A two-dimensional negative trion: a moment bootstrap for the energy, and which identities to add

Particles 1, 2 and 3 move in the xy plane with masses 1, 1 and 0.5 and charges −1, −1 and 1, and their centre of mass is at rest. The distances of 1 and 2 from 3 are a and b, and from each other u. Throughout, ∇² stands for Σ∇ᵢ²/mᵢ and ∇f·∇g for Σ∇ᵢf·∇ᵢg/mᵢ, summed over the moving particles. E is the ground-state energy. In units with ħ = 1, in which the Coulomb energy of unit charges at unit distance is 1,
  H = −∇²/2 + V, with V = −1/a − 1/b + 1/u.
A large variational calculation gives E ≈ −0.75909 (computed), and the continuum starts at −2/3. The task is to prove a lower bound without a basis set.

Use Hylleraas's coordinates s = a + b, t = a − b and u. Let p = ab, and let c = (a² + b² − u²)/(2ab) be the cosine of the angle at 3. So V = 1/u − s/p, and the configurations are |t| ≤ u ≤ s. The lowest state is unique and has no nodes, so it is a function of s, t and u that is even in t. With Δ = ∇²,
  |∇s|² = 6 + 4c, |∇t|² = 6 − 4c, |∇u|² = 2, ∇s·∇t = 0, ∇s·∇u = s(1 − c)/u, ∇t·∇u = t(1 + c)/u, Δs = 3s/p, Δt = −3t/p, Δu = 2/u.

Let ψ be the lowest state, ⟨X⟩ the mean of X with weight |ψ|², and g = ∇ ln ψ. For any function f, ⟨f(H − E)⟩ = 0, which after integrating by parts reads
  ⟨f|g|²/2 + f(V − E) − Δf/4⟩ = 0.
For any vector field Y, integrating by parts gives
  ⟨Y·g + div Y/2⟩ = 0,
where div(h∇v) = ∇h·∇v + hΔv. Here Y and ∇f must stay bounded near the charges, have no jumps, and grow at most like a power, so that no boundary term is left. The bootstrap keeps a few of these identities, forgets that they come from a wave function, and allows any probability distribution of the configuration and of g that satisfies them. The bound is the lowest energy of any allowed distribution. An identity that this distribution already satisfies can't improve it alone. One that it violates may not either, if other distributions tie with it. To prove a bound, add the identities with multipliers, so that f and Y become sums, and κ multiplies the virial theorem, ⟨|g|²/2 − V′/2⟩ = 0, where V′ is the derivative of V with respect to a dilation, which multiplies each term by its degree in length. Completing the square in g gives
  ⟨f(V − E) − κV′/2 − Δf/4 + div Y/2 − |Y|²/(2(f + κ))⟩ ≤ 0, provided that f ≥ 0 and f + κ ≥ 0.
So if the function in these brackets is nowhere negative with E₀ in place of E, then (E − E₀)⟨f⟩ ≥ 0, and E ≥ E₀. “Proved” means that this was verified rigorously for all configurations by Bernstein subdivision. Proved bounds are rounded down, and the gaps and their percentages come from the bounds and E as printed. Limits are for ε → 0⁺, and a vanishing probability can still add to a mean that is large there. The distributions are rounded, so they meet even the kept identities only to within about 3% of their terms.

Each round scans a list of 25 simple identities for single additions, taking each f with its matching Y. It also looks for groups, by adding all the identities up to some degree and, if they gain, dropping the least useful in turn. It sets aside additions that gain too little, are numerically doubtful, or would bring more than 8 new identities or 20 in all. Of the rest it keeps the one with the largest estimate of ln(old gap/new gap)/(n + 1), even if another has a better bound. Here n is the number of identities added, and the gap is to the computed E. Any other additions shown are picked afterwards, and only if their bounds are worse and don't nearly tie. The tests on the distributions also come afterwards, and play no part in the choice.

Start with (1) and (2):
  (1) f = 1: ⟨|g|²⟩/2 + ⟨1/u⟩ − ⟨s/p⟩ − E = 0.
  (2) Y = ∇s: ⟨∇s·g⟩ + 3⟨s/p⟩/2 = 0.
With f = 1 and Y = 0.67∇s, E ≥ −2.25 is proved, which leaves a gap of 1.5 to the computed E.
The allowed distribution with the lowest energy is about this one (computed), which no wave function has:
  probability 1 at s = 2/ε, t = 1/ε, u = 1/ε (both far away, in line on the same side of 3), with g = −0.67∇s
  probability 2.2ε at s = 2 + ε, t = 2, u = 2 (particle 2 at 3, in line on the same side of 3), with g = −0.67∇s

Round 1. Some of the candidate identities, tested on this distribution with E = −2.25:
  (3) f = u: ⟨u|g|²⟩/2 − ⟨1/u⟩/2 + 1 − ⟨su/p⟩ − E⟨u⟩ = 0.
    Here the left side tends to +∞.
  (4) Y = u∇s: ⟨u∇s·g⟩ + ⟨s(1 − c)/u⟩/2 + 3⟨su/p⟩/2 = 0.
    Here the left side tends to −∞.
  (5) Y = u∇u: ⟨u∇u·g⟩ + 2 = 0.
    Here the left side is 0 + 2.00 ≈ 2.00.
  (6) Y = t∇t: ⟨t∇t·g⟩ + 3 − 3⟨t²/p⟩/2 − 2⟨c⟩ = 0.
    Here the left side is 0 + 3.0 − 15.2 − 2.0 ≈ −14.2.
  (7) The virial theorem, from ⟨[H, G]⟩ = 0 for the generator G of dilations: ⟨|g|²⟩/2 + ⟨1/u⟩/2 − ⟨s/p⟩/2 = 0.
    Here the left side is 2.24 + 0 − 2.20 ≈ 0.04.
  (8) Y = ∇u: ⟨∇u·g⟩ + ⟨1/u⟩ = 0.
    Here the left side is 0 + 0 ≈ 0.00.
  (9) f = t²: ⟨t²|g|²⟩/2 + ⟨2c − 3⟩ + ⟨t²/u⟩ + 3⟨t²/p⟩/2 − ⟨st²/p⟩ − E⟨t²⟩ = 0.
    Here the left side tends to +∞.
  (10) Y = t²∇s: ⟨t²∇s·g⟩ + 3⟨st²/p⟩/2 = 0.
    Here the left side tends to −∞.
Adding identities to those kept so far would give (computed):
  (3), (4), (5) and (6): E ≥ −0.88
  (7): no gain (meaning under about 1% of what is left to gain)
  (8): no gain
  (9) and (10): no gain
Keep (3), (4), (5) and (6). Leaving one of them out would give, for example (computed):
  (3), (4) and (6) alone: E ≥ −1.04
With f = 1 + 1.224u and Y = (0.7 + 0.476u)∇s − 0.34t∇t + 0.38u∇u, E ≥ −0.878 is proved, which leaves a gap of 0.12.

Round 2. Some of the candidate identities:
  (11) f = s: ⟨s|g|²⟩/2 + ⟨s/u⟩ − 3⟨s/p⟩/4 − ⟨s²/p⟩ − E⟨s⟩ = 0.
  (12) Y = s∇s: ⟨s∇s·g⟩ + 3 + 3⟨s²/p⟩/2 + 2⟨c⟩ = 0.
  (13) Y = st∇t: ⟨st∇t·g⟩ + ⟨s(3 − 2c)⟩ − 3⟨st²/p⟩/2 = 0.
  (14) f = s²: ⟨s²|g|²⟩/2 − 3 + ⟨s²/u⟩ − 3⟨s²/p⟩/2 − 2⟨c⟩ − ⟨s³/p⟩ − E⟨s²⟩ = 0.
  (15) Y = s²∇s: ⟨s²∇s·g⟩ + 6⟨s⟩ + 3⟨s³/p⟩/2 + 4⟨sc⟩ = 0.
Adding identities to those kept so far would give (computed):
  (7), (8), (9), (10), (11), (12), (13) and (14): E ≥ −0.806
  (7): E ≥ −0.876
  (14) and (15): no gain
  (8): E ≥ −0.868
Keep (7), (8), (9), (10), (11), (12), (13) and (14). Leaving one of them out would give, for example (computed):
  (8), (9), (10), (11), (12), (13) and (14) alone: E ≥ −0.821
With f = 1 + 0.58s + 1.134u + 0.025s² + 0.1248t², Y = (1.641 + 0.4s + 0.27u + 0.057t²)∇s + (−0.37t − 0.043st)∇t + (0.87u − 1.4)∇u and κ = 2, E ≥ −0.808 is proved, which leaves a gap of 0.049.

Round 3. Some of the candidate identities:
  (16) Y = tu∇t: ⟨tu∇t·g⟩ + ⟨t²(1 + c)/u⟩/2 + ⟨u(3 − 2c)⟩ − 3⟨t²u/p⟩/2 = 0.
  (17) f = u²: ⟨u²|g|²⟩/2 − 2 + ⟨u⟩ − ⟨su²/p⟩ − E⟨u²⟩ = 0.
  (18) Y = u²∇s: ⟨u²∇s·g⟩ + ⟨s(1 − c)⟩ + 3⟨su²/p⟩/2 = 0.
  (19) f = su: ⟨su|g|²⟩/2 + ⟨s(c − 2)/u⟩/2 + ⟨s⟩ − 3⟨su/p⟩/4 − ⟨s²u/p⟩ − E⟨su⟩ = 0.
  (20) Y = su∇s: ⟨su∇s·g⟩ + ⟨s²(1 − c)/u⟩/2 + ⟨u(3 + 2c)⟩ + 3⟨s²u/p⟩/2 = 0.
  (21) Y = s∇u: ⟨s∇u·g⟩ + ⟨s(3 − c)/u⟩/2 = 0.
Adding identities to those kept so far would give (computed):
  (16): E ≥ −0.804
  (17) and (18): E ≥ −0.805
  (19) and (20): E ≥ −0.803
  (17), (18), (19), (20) and (21): E ≥ −0.788
Keep (17), (18), (19), (20) and (21). Leaving one of them out would give, for example (computed):
  (17), (18), (19) and (21) alone: E ≥ −0.797
  (17), (18), (20) and (21) alone: E ≥ −0.796
With f = 1 + 0.312s + 1.42u + 0.005s² + 0.32su + 0.1208t² − 0.275u², Y = (1.505 + 0.2s + 0.606u + 0.13su + 0.03t² − 0.096u²)∇s + (−0.39t − 0.05st)∇t + (−1.17 − 0.2s + 0.98u)∇u and κ = 2, E ≥ −0.789 is proved, which leaves a gap of 0.030.
One more round was tried, but did not end in a better proved bound.

With 19 identities, the gap is 2.0% of the first one, and 32% of the binding energy.